Stability against breakup of charges (+2, −2, +2, −1) of masses (5, 2, 1, 1)

Four point charges move in continuous three-dimensional space, with H = Σ pᵢ²/2mᵢ + Σᵢ<ⱼ qᵢqⱼ/rᵢⱼ and ħ = 1. Particles 1 to 4 have charges +2, −2, +2, −1 and masses 5, 2, 1, 1. E is the bottom of the spectrum, at zero total momentum. Labels such as 12 name groups of particles. Is there a bound state, and by how much?

All bounds are rounded outwards (lower ones down, upper ones up). Percentages come from the printed numbers and, except the first trial function's, are rounded down.

By the HVZ theorem the continuum starts at the lowest breakup into two fragments. A trial energy proves binding only against lower bounds on those. A fragment with no attraction counts as 0, and a pair with attraction −g/r and ν = 1/mᵢ + 1/mⱼ has −g²/(2ν). Triples are bounded below by a verified local energy (Barta) or by their pairs. Upper bounds come from Gaussians or from their own breakups. Rounded outwards:
12: g = 4, ν = 0.7, energy [−11.42858, −11.42857]
14: g = 2, ν = 1.2, energy [−1.66667, −1.66666]
23: g = 4, ν = 1.5, energy [−5.33334, −5.33333]
34: g = 2, ν = 2, energy −1
123: [−11.44816, −11.42857], not shown to be below its pair 12
124: [−11.45168, −11.42857], not shown to be below its pair 12
134: [−1.67024, −1.66666], not shown to be below its pair 14
234: [−5.34188, −5.33333], not shown to be below its pair 23

The breakups are:
fragments | their charges | energy
12 + 34 | 0, +1 | [−12.42858, −12.42857]
124 + 3 | −1, +2 | [−11.45168, −11.42857]
123 + 4 | +2, −1 | [−11.44816, −11.42857]
14 + 23 | +1, 0 | [−7.00001, −6.99999]
234 + 1 | −1, +2 | [−5.34188, −5.33333]
134 + 2 | +3, −2 | [−1.67024, −1.66666]
13 + 24 | +4, −3 | 0
The lowest is 12 + 34.

A first trial function is exp(−Σ aᵢⱼrᵢⱼ²), with a₁₂ = 9.2, a₁₄ = 0.0066, a₂₃ = 0.014, a₃₄ = 0.28 and the rest zero. Its kinetic energy is (3/2)Σaν ≈ (3/2)(9.2 × 0.7 + 0.0066 × 1.2 + 0.014 × 1.5 + 0.28 × 2) ≈ 10.54. Each ⟨1/r⟩ is √(8/(πΩ)), where Ω is the pair's resistance in a network of conductances aᵢⱼ: Ω₁₂ = 0.1086, Ω₁₃ = 48.96, Ω₁₄ = 50.22, Ω₂₃ = 48.92, Ω₂₄ = 50.18, Ω₃₄ = 3.515. The potential energy is −4 × 4.842 + 4 × 0.2281 − 2 × 0.2252 − 4 × 0.2282 + 2 × 0.2253 − 2 × 0.8512 ≈ −21.07. The total, about −10.53, is 15% short of −12.42858.

Sums of such Gaussians, with every aᵢⱼ locally optimized as a random search adds terms, under a growing cap on their widths, give in ball arithmetic the upper bounds U. Margins are relative, and rounded down.
Gaussians | U | margin below −12.42858 | seconds
1 | −10.544 | −15.2% | 0.08
3 | −12.204 | −1.81% | 0.3
8 | −12.401 | −0.222% | 0.8
20 | −12.42692 | −0.0134% | 1.5
60 | −12.42816 | −0.00338% | 3.1
200 | −12.42846 | −9.66×10⁻⁴% | 10

The best U stays 1.1×10⁻⁴ above the fragments' upper bound, with ⟨r₂₄⟩ = 85 in the last trial state. So no binding is found, though these bounds don't exclude it. A separate splitting of H into triples gives E ≥ −12.576, so the binding energy is at most 0.148.